Limits on short-range order in an alloy on the pyrochlore lattice

The infinite pyrochlore lattice has sites (0,0,0), (1,1,0), (1,0,1), (0,1,1), repeated with periods (2,2,0), (2,0,2) and (0,2,2), with metric R² = x² + y² + z². A fraction θ of the sites hold solute atoms (n = 1), and the rest host atoms (n = 0). Each symmetry class of pairs has a mean P = ⟨nᵢnⱼ⟩ and a Warren–Cowley parameter α = (P − θ²)/(θ − θ²).

class | R² | example | pairs per site
1 | 2 | (0,0,0) to (1,1,0) | 3
3 | 8 | (0,0,0) to (−2,2,0), no site at its midpoint | 3
3′ | 8 | (0,0,0) to (2,2,0), a site at its midpoint | 3

Bound α₃′ from both sides, over all arrangements with (θ, α₁, α₃) = (1/2, 0.1, −0.15), (2/5, −0.15, −0.15), (1/3, −0.05, 0.3), (1/6, −0.2, −0.05), (2/5, 0.7, 0.2), (1/5, −0.25, 0.6), (1/6, 0.6, 0.1), (1/2, −0.25, 0.6) or (2/5, −0.2, 0.5).

An inequality that holds in every state of a small cluster can be averaged over all the cluster's symmetry images. That makes it a linear constraint on the moments (θ, P₁, P₃, P₃′) in any configuration, periodic or not. Below, a, b, c, … are the values on a cluster's sites, in order, and brackets give the classes of their pairs. Coexisting domains of periodic structures attain any weighted mean of their moments.

For (1/2, 0.1, −0.15), P = (1 + α)/4.
On the equilateral triangle a (0,0,0), b (1,1,0), c (1,0,1) [all pairs in class 1], the integer N = a+b+c has ⟨N⟩ = 3θ and ⟨N²⟩ = 3θ + 6P₁, so (N−1)(N−2) ≥ 0 gives L₁ = 1 − 3θ + 3P₁ ≥ 0.
P₁ = (3θ + L₁ − 1)/3 ≥ 1/6, so α₁ ≥ −1/3. Let I be solute atoms only where y ≡ 1 mod 2 (4-site cell, space group Imma), with moments (1/2, 1/6, 1/2, 1/2). Pure I attains it.
On (0,0,0), (1,1,0) [in class 1], L₂ = ⟨b(1−a)⟩ = θ − P₁ ≥ 0.
P₁ = θ − L₂ ≤ 1/2, so α₁ ≤ 1. Let II be the pure host, with moments (0, 0, 0, 0). Let III be the pure solute, with moments (1, 1, 1, 1). The mixture (1/2) II + (1/2) III attains it.

Now fix α₁ = 0.1, so that P₁ = 11/40.
On the equilateral triangle a (0,0,0), b (−2,2,0), c (−2,0,2) [all pairs in class 3], (a+b+c−1)(a+b+c−2) ≥ 0 gives L₃ = 1 − 3θ + 3P₃ ≥ 0.
P₃ = (3θ + L₃ − 1)/3 ≥ 1/6, so α₃ ≥ −1/3. Let IV be solute atoms only where 2x + y ≡ 0, 3 mod 4 (8-site cell, space group P4₁22), with moments (1/2, 1/6, 1/6, 1/6). Let V be solute atoms only at (0,0,0), (1,1,0), (3,3,0), (1,0,1), (0,1,1), (0,2,2), (1,2,3), (0,3,3), with periods (2,0,2), (2,4,−2), (−2,4,2) (16-site cell, space group P2₁/m), with moments (1/2, 3/8, 1/6, 1/3). The mixture (12/25) IV + (13/25) V attains it.
On (0,0,0), (−2,2,0) [in class 3], L₄ = ⟨b(1−a)⟩ = θ − P₃ ≥ 0.
P₃ = θ − L₄ ≤ 1/2, so α₃ ≤ 1. Let VI be solute atoms only at (1,1,0), (1,0,1), (1,4,1), with periods (2,0,2), (0,2,2), (2,2,−4) (8-site cell, space group C2/m), with moments (3/8, 1/12, 3/8, 1/4). The mixture (1/56) II + (27/35) VI + (59/280) III attains it.

Now fix α₃ = −0.15, so that P₁ = 11/40 and P₃ = 17/80.
On (0,0,0), (2,2,0), (2,0,2) [bc in class 3; ab, ac in 3′], (a+b+c−1)(a+b+c−2) ≥ 0 gives L₅ = 1 − 3θ + P₃ + 2P₃′ ≥ 0.
P₃′ = (3θ + L₅ − 1 − P₃)/2 ≥ 23/160, so α₃′ ≥ −17/40. Let VII be solute atoms only at (0,0,0), (1,1,0), (−2,2,0), (−1,3,0), (1,0,1), (0,1,1), (3,2,1), (2,3,1), (0,−2,2), (−2,0,2), (3,1,2), (1,3,2), (0,−1,3), (−1,0,3), (2,1,3), (1,2,3), with periods (4,4,0), (4,0,4), (0,4,4) (32-site cell, space group F-43m), with moments (1/2, 1/4, 1/2, 0). Let VIII be solute atoms only where y ≡ 0, 1 mod 4 (8-site cell, space group P-4m2), with moments (1/2, 1/3, 1/6, 1/6). The mixture (9/32) IV + (11/80) VII + (93/160) VIII attains it.
On the sites of L₅, (b+c−a)(b+c−a−1) ≥ 0 gives L₆ = θ + P₃ − 2P₃′ ≥ 0.
P₃′ = (θ + P₃ − L₆)/2 ≤ 57/160, so α₃′ ≤ 17/40. Let IX be solute atoms only at (0,0,0), (2,2,0), (1,5,0), (0,1,1), (3,2,1), (1,4,1), (1,3,2), (0,3,3), with periods (2,0,2), (2,4,−2), (−2,4,2) (16-site cell, space group C2/c), with moments (1/2, 1/6, 1/6, 1/3). The mixture (11/160) II + (9/16) IX + (3/10) V + (11/160) III attains it. These bounds on α₃′ span 43% of a lone pair's range, −1 to 1.

For (2/5, −0.15, −0.15), P = (4 + 6α)/25, so P₁ = 31/250 and P₃ = 31/250.
On the regular tetrahedron a (0,0,0), b (2,2,0), c (2,0,2), d (0,2,2) [bc, bd, cd in 3; ab, ac, ad in 3′], N = a+b+c+d has ⟨N⟩ = 4θ and ⟨N²⟩ = 4θ + 6P₃ + 6P₃′, so (N−1)(N−2) ≥ 0 gives L₇ = 1 − 4θ + 3P₃ + 3P₃′ ≥ 0.
P₃′ = (4θ + L₇ − 1 − 3P₃)/3 ≥ 19/250, so α₃′ ≥ −7/20. Let X be solute atoms only at (0,2,−2), (1,3,−2), (1,−2,−1), (0,0,0), (1,5,0), (1,0,1), (0,5,1), (0,−2,2), (3,1,2), (1,2,3), (0,3,3), (0,1,5), with periods (4,0,0), (2,6,0), (2,0,6) (36-site cell, space group I4₁/amd), with moments (1/3, 2/27, 1/9, 0). Let XI be solute atoms only at (1,3,−2), (0,−1,−1), (1,2,−1), (0,0,0), (1,1,0), (1,0,1), (0,1,1), (1,−1,2), (0,2,2), (1,−2,3), (0,3,3), (0,4,4), with periods (4,0,0), (2,6,0), (2,0,6) (36-site cell, space group I4₁/amd), with moments (1/3, 5/27, 0, 1/9). The mixture (129/250) X + (21/250) XI + (142/375) IV + (8/375) VIII attains it.
On the sites of L₇, N = b+c+d−a has ⟨N⟩ = 2θ and ⟨N²⟩ = 4θ + 6P₃ − 6P₃′, so N(N−1) ≥ 0 gives L₈ = θ + 3P₃ − 3P₃′ ≥ 0.
P₃′ = (θ + 3P₃ − L₈)/3 ≤ 193/750, so α₃′ ≤ 73/180. Let XII be solute atoms only at (3,3,0), (0,1,1), (1,4,1), (3,1,2), (0,3,3), (1,0,5), with periods (4,−2,2), (2,4,−2), (−2,2,4) (28-site cell, space group R3), with moments (3/14, 0, 0, 1/14). The mixture (47/375) II + (49/375) XII + (93/125) IX attains it. These bounds on α₃′ span 45% of a lone pair's range, −2/3 to 1.

For (1/3, −0.05, 0.3), P = (1 + 2α)/9, so P₁ = 1/10 and P₃ = 8/45.
Trivially P₃′ ≥ 0, so α₃′ ≥ −1/2. Let XIII be solute atoms only where x + y − z ≡ 2 mod 8 (8-site cell, space group R-3m), with moments (1/8, 0, 1/8, 0). The mixture (7/90) II + (4/135) XIII + (7/10) X + (26/135) VII attains it.
P₃′ = (θ + P₃ − L₆)/2 ≤ 23/90, so α₃′ ≤ 13/20. Let XIV be solute atoms only where x − y + z ≡ 2 mod 4 (4-site cell, space group R-3m), with moments (1/4, 0, 1/4, 1/4). The mixture (1/5) II + (14/45) XIV + (7/15) IX + (1/45) III attains it. These bounds on α₃′ span 77% of a lone pair's range, −1/2 to 1.

For (1/6, −0.2, −0.05), P = (1 + 5α)/36, so P₁ = 0 and P₃ = 1/48.
Trivially P₃′ ≥ 0, so α₃′ ≥ −1/5. Let XV be solute atoms only at (0,0,0), (2,3,1), (3,1,2), (1,2,3), with periods (4,0,0), (0,4,0), (0,0,4) (16-site cell, space group P4₁32), with moments (1/4, 0, 0, 0). The mixture (1/4) II + (1/6) XIII + (7/12) XV attains it.
P₃′ = (θ + 3P₃ − L₈)/3 ≤ 11/144, so α₃′ ≤ 7/20. Let XVI be solute atoms only at (0,0,0), (0,5,1), with periods (2,0,2), (0,2,2), (2,2,−4) (8-site cell, space group C2/c), with moments (1/4, 0, 1/12, 1/6). The mixture (19/72) II + (35/72) XII + (1/4) XVI attains it. These bounds on α₃′ span 46% of a lone pair's range, −1/5 to 1.

For (2/5, 0.7, 0.2), P = (4 + 6α)/25, so P₁ = 41/125 and P₃ = 26/125.
On (0,0,0), (1,1,0), (2,2,0) [ab, bc in 1; ac in 3′], (a−b+c)(a−b+c−1) ≥ 0 gives L₉ = θ − 2P₁ + P₃′ ≥ 0.
P₃′ = 2P₁ + L₉ − θ ≥ 32/125, so α₃′ ≥ 2/5. Let XVII be solute atoms only at (0,0,0), (1,1,0), (1,5,0), (1,0,1), (0,1,1), (0,2,2), (1,2,3), (0,3,3), with periods (2,0,2), (2,4,−2), (−2,4,2) (16-site cell, space group P2/m), with moments (1/2, 3/8, 1/6, 7/24). The mixture (39/125) II + (72/125) XVII + (14/125) III only reaches 1/2.
P₃′ = (θ + P₃ − L₆)/2 ≤ 38/125, so α₃′ ≤ 3/5. The mixture (39/125) II + (72/125) V + (14/125) III attains it. These bounds on α₃′ span 12% of a lone pair's range, −2/3 to 1. They rule out α₃′ = 0.

For (1/5, −0.25, 0.6), P = (1 + 4α)/25, so P₁ = 0 and P₃ = 17/125.
On a (2,1,−1), b (1,2,−1), c (0,0,0), d (1,1,0), e (2,2,0), f (3,3,0), g (1,0,1), k (0,1,1), l (3,2,1), m (2,3,1), o (2,0,2), p (3,1,2), r (0,2,2), s (1,3,2), add these lines, whose means follow the arrows:
  −(c + f) − 2(a + b) → −6θ
  3(dg + dk + el + em) + 2(ab + ad + ae + bd + be + gk + lm) + cd + cg + ck + ef + fl + fm + go + kr + lp + ms → 36P₁
  −(dp + ds + eo + er) − 2(gl + km) → −8P₃
  ak + am + bg + bl + ce + df → 6P₃′
  ac + af + ag + al + bc + bf + bk + bm − (dl + dm + eg + ek + gp + ks + lo + mr) → 0, in a further class 2, with R² = 6
  os + pr − (gm + kl) → 0, in a further class 4, with R² = 10
Over 2¹⁴ states the least sum is −2, so L₁₀ = 1 − 3θ + 18P₁ − 4P₃ + 3P₃′ ≥ 0.
P₃′ = (3θ + 4P₃ + L₁₀ − 1 − 18P₁)/3 ≥ 6/125, so α₃′ ≥ 1/20. Let XVIII be solute atoms only at (0,2,−2), (1,−2,−1), (−2,1,−1), (2,1,−1), (0,0,0), (−2,−1,1), (2,−1,1), (4,1,1), (−2,3,1), (0,5,1), (−1,1,2), (0,−1,3), (3,0,3), (0,3,3), (1,1,4), with periods (4,4,4), (4,−4,4), (−4,4,4) (64-site cell, space group R-3m), with moments (15/64, 0, 7/64, 1/16). The mixture (42/125) XIII + (64/125) XVIII + (19/125) XIV only reaches 3/16.
P₃′ = (θ + P₃ − L₆)/2 ≤ 21/125, so α₃′ ≤ 4/5. The mixture (1/5) II + (48/125) XVI + (52/125) XIV attains it. These bounds on α₃′ span 60% of a lone pair's range, −1/4 to 1. They rule out α₃′ = 0.

For (1/6, 0.6, 0.1), P = (1 + 5α)/36, so P₁ = 1/9 and P₃ = 1/24.
P₃′ = 2P₁ + L₉ − θ ≥ 1/18, so α₃′ ≥ 1/5. Let XIX be solute atoms only at (0,0,0), (1,1,0), (2,2,0), (1,0,1), (5,0,1), (0,1,1), (0,5,1), with periods (2,2,4), (−2,4,2), (4,4,−4) (36-site cell, space group P-31m), with moments (7/36, 1/9, 0, 1/36). Let XX be solute atoms only at (0,0,0), (3,3,0), (3,0,3), (0,3,3), with periods (4,0,0), (0,4,0), (0,0,4) (16-site cell, space group P-43m), with moments (1/4, 1/8, 0, 0). Let XXI be solute atoms only at (0,−1,−1), (−1,−1,0), (0,0,0), (4,0,0), (1,1,0), (5,1,0), (2,2,0), (3,3,0), (4,4,0), (1,5,0), (−1,−2,1), (−2,−1,1), (1,0,1), (5,0,1), (0,1,1), (4,1,1), (−1,2,1), (3,2,1), (−2,3,1), (2,3,1), (1,4,1), (0,−2,2), (1,−1,2), (0,2,2), (1,3,2), (2,4,2), (1,−2,3), (0,−1,3), (0,0,4), (1,0,5), with periods (6,0,−2), (2,0,6), (4,6,2) (60-site cell, space group C2/c), with moments (1/2, 7/18, 19/90, 5/18). The mixture (359/684) II + (1/38) XIX + (43/171) XX + (15/76) XXI attains it.
P₃′ = (θ + 3P₃ − L₈)/3 ≤ 7/72, so α₃′ ≤ 1/2. The mixture (5/8) II + (1/8) XI + (1/36) IX + (2/9) V attains it. These bounds on α₃′ span 25% of a lone pair's range, −1/5 to 1. They rule out α₃′ = 0.

For (1/2, −0.25, 0.6), P = (1 + α)/4, so P₁ = 3/16 and P₃ = 2/5.
On a cluster of 14 sites, optimized weights (not listed), checked on all 2¹⁴ states, give L₁₁ = 6 − 17θ + 18P₁ − 4P₃ + 3P₃′ ≥ 0.
P₃′ = (17θ + 4P₃ + L₁₁ − 6 − 18P₁)/3 ≥ 29/120, so α₃′ ≥ −1/30. Let XXII be solute atoms only at (0,0,0), (2,2,0), (0,1,1), (3,2,1), (1,3,2), (0,3,3), (0,0,4), (1,1,4), with periods (2,0,2), (0,4,0), (4,0,−4) (16-site cell, space group P2/m), with moments (1/2, 1/6, 7/24, 1/4). The mixture (12/25) XXII + (27/100) I + (1/4) VII only reaches 1/50.
P₃′ = (θ + P₃ − L₆)/2 ≤ 9/20, so α₃′ ≤ 4/5. The mixture (1/32) II + (3/10) IX + (51/80) I + (1/32) III attains it. These bounds on α₃′ span 42% of a lone pair's range, −1 to 1.

For (2/5, −0.2, 0.5), P = (4 + 6α)/25, so P₁ = 14/125 and P₃ = 7/25.
On a cluster of 15 sites, optimized weights (not listed), checked on all 2¹⁵ states, give L₁₂ = 11 − 37θ + 44P₁ − 7P₃ + 22P₃′ ≥ 0.
P₃′ = (37θ + 7P₃ + L₁₂ − 11 − 44P₁)/22 ≥ 52/1375, so α₃′ ≥ −28/55. Let XXIII be solute atoms only where 9x + 7y + z ≡ 0, 2, 10, 18, 20 mod 24 (24-site cell, space group P-1), with moments (3/8, 1/12, 13/72, 1/36). Let XXIV be solute atoms only at (0,0,0), (−2,2,0), (1,0,1), (0,1,1), (3,2,1), (2,3,1), (0,−2,2), (−2,0,2), (0,−1,3), (−1,0,3), (2,1,3), (1,2,3), with periods (4,4,0), (4,0,4), (0,4,4) (32-site cell, space group R-3m), with moments (3/8, 1/8, 3/8, 0). Let XXV be solute atoms only at (1,2,−1), (0,3,−1), (0,0,0), (−2,2,0), (−1,3,0), (3,3,0), (0,1,1), (2,3,1), (1,4,1), (−1,1,2), (−1,0,3), (1,2,3), (1,1,4), (0,1,5), with periods (2,−4,2), (4,4,0), (0,4,4) (32-site cell, space group C2/c), with moments (7/16, 1/8, 11/48, 5/48). The mixture (33/175) XXIII + (108/875) VI + (36/125) XXIV + (2/5) XXV only reaches −1727/5040.
P₃′ = (θ + P₃ − L₆)/2 ≤ 17/50, so α₃′ ≤ 3/4. The mixture (56/125) XIV + (9/25) IX + (21/125) I + (3/125) III attains it. These bounds on α₃′ span 76% of a lone pair's range, −2/3 to 1.

The searches whose results were kept took 3 s.